A quadrilateral in the magnetic field B = 15

The vertices are (0, 0), (3, 2), (2, 2) and (0, 1). Bound the lowest eigenvalue λ₁ of the continuum (−i∇ − A)², with curl A = B and hard walls.

Bounds, including that on |A|, are rounded outwards (lower ones down, upper ones up). Percentages come from the printed bounds.

The flux is 15×2/2π = 4.77 quanta. Take A = B(0.3x − 0.7y + 0.4, 0.3x − 0.3y + 0.1).

corner | A/B | squared
(0, 0) | (0.4, 0.1) | 0.17
(3, 2) | (−0.1, 0.4) | 0.17
(2, 2) | (−0.4, 0.1) | 0.17
(0, 1) | (−0.3, −0.2) | 0.13

So |A| ≤ 0.413B, and by the triangle inequality no √λₙ moves faster than 0.413 per unit of B. If the bound so carried for level n exceeds Ritz value n − 1, Lehmann–Goerisch restores tight lower bounds below n. Each step thus spends at least one level. At B = 0, where Lehmann–Goerisch starts the chain from Liu's bound on a higher level, 20.287 ≤ λ₁ ≤ 20.288. Each row carries one bound to the next field, checks it against the Ritz value below it, and encloses λ₁ there.

at the old B | new B | carried bound | Ritz | λ₁
λ₂₅ ≥ 207.1 | 0.1 | (√207.1 − 0.0413)² ≥ 205.9 | λ₂₄ ≤ 200.2 | 20.28 to 20.29
λ₂₄ ≥ 195.3 | 0.2 | (√195.3 − 0.0413)² ≥ 194.1 | λ₂₃ ≤ 191.1 | 20.28 to 20.29
λ₂₂ ≥ 184.7 | 0.4 | (√184.7 − 0.0826)² ≥ 182.4 | λ₂₁ ≤ 177.4 | 20.28 to 20.29
λ₂₁ ≥ 175.7 | 0.5 | (√175.7 − 0.0413)² ≥ 174.6 | λ₂₀ ≤ 169.5 | 20.29 to 20.30
λ₁₉ ≥ 164.5 | 1 | (√164.5 − 0.2065)² ≥ 159.2 | λ₁₈ ≤ 154.1 | 20.30 to 20.31
λ₁₈ ≥ 152.6 | 1.1 | (√152.6 − 0.0413)² ≥ 151.5 | λ₁₇ ≤ 149.2 | 20.30 to 20.31
λ₁₇ ≥ 147.4 | 1.2 | (√147.4 − 0.0413)² ≥ 146.3 | λ₁₆ ≤ 144.4 | 20.30 to 20.31
λ₁₆ ≥ 141.9 | 1.8 | (√141.9 − 0.2478)² ≥ 136.0 | λ₁₅ ≤ 133.5 | 20.33 to 20.34
λ₁₅ ≥ 132.4 | 2.2 | (√132.4 − 0.1652)² ≥ 128.6 | λ₁₄ ≤ 127.3 | 20.36 to 20.37
λ₁₄ ≥ 126.2 | 3 | (√126.2 − 0.3304)² ≥ 118.8 | λ₁₃ ≤ 117.5 | 20.42 to 20.43
λ₁₃ ≥ 116.5 | 3.5 | (√116.5 − 0.2065)² ≥ 112.0 | λ₁₂ ≤ 111.2 | 20.47 to 20.48
λ₁₂ ≥ 110.2 | 4.3 | (√110.2 − 0.3304)² ≥ 103.3 | λ₁₁ ≤ 102.3 | 20.57 to 20.58
λ₁₁ ≥ 101.8 | 4.9 | (√101.8 − 0.2478)² ≥ 96.86 | λ₁₀ ≤ 95.97 | 20.66 to 20.67
λ₁₀ ≥ 95.61 | 5.8 | (√95.61 − 0.3717)² ≥ 88.47 | λ₉ ≤ 87.69 | 20.81 to 20.82
λ₉ ≥ 87.41 | 6.6 | (√87.41 − 0.3304)² ≥ 81.34 | λ₈ ≤ 80.74 | 20.96 to 20.97
λ₈ ≥ 80.44 | 7.5 | (√80.44 − 0.3717)² ≥ 73.91 | λ₇ ≤ 73.47 | 21.16 to 21.17
λ₇ ≥ 73.23 | 8.5 | (√73.23 − 0.413)² ≥ 66.33 | λ₆ ≤ 65.69 | 21.40 to 21.41
λ₆ ≥ 65.50 | 10.3 | (√65.50 − 0.7434)² ≥ 54.01 | λ₅ ≤ 53.44 | 21.92 to 21.93
λ₅ ≥ 53.30 | 12 | (√53.30 − 0.7021)² ≥ 43.54 | λ₄ ≤ 43.14 | 22.50 to 22.51
λ₄ ≥ 43.03 | 13.4 | (√43.03 − 0.5782)² ≥ 35.77 | λ₃ ≤ 35.21 | 23.03 to 23.04
λ₃ ≥ 35.17 | 14.6 | (√35.17 − 0.4956)² ≥ 29.53 | λ₂ ≤ 29.15 | 23.53 to 23.54
λ₂ ≥ 29.12 | 15 | (√29.12 − 0.1652)² ≥ 27.36 | λ₁ ≤ 23.72 | 23.7116 to 23.7126

After 22 steps with 701 quintic functions (8.4 s), 23.7116 ≤ λ₁ ≤ 23.7126, a width of 0.029% of the magnetic shift, which is about 23.7126 − 20.287 = 3.4256. The Landau bound λ₁ ≥ B reaches 63% of λ₁, and the diamagnetic bound, which is the field-free 20.287, reaches 86%. Uncertified, the field-free state has the position covariance C ≈ [0.1025, 0.05062; 0.05062, 0.04903], so its shift B² det C/tr C ≈ 3.66 in the best linear gauge is 1.07 times the true one.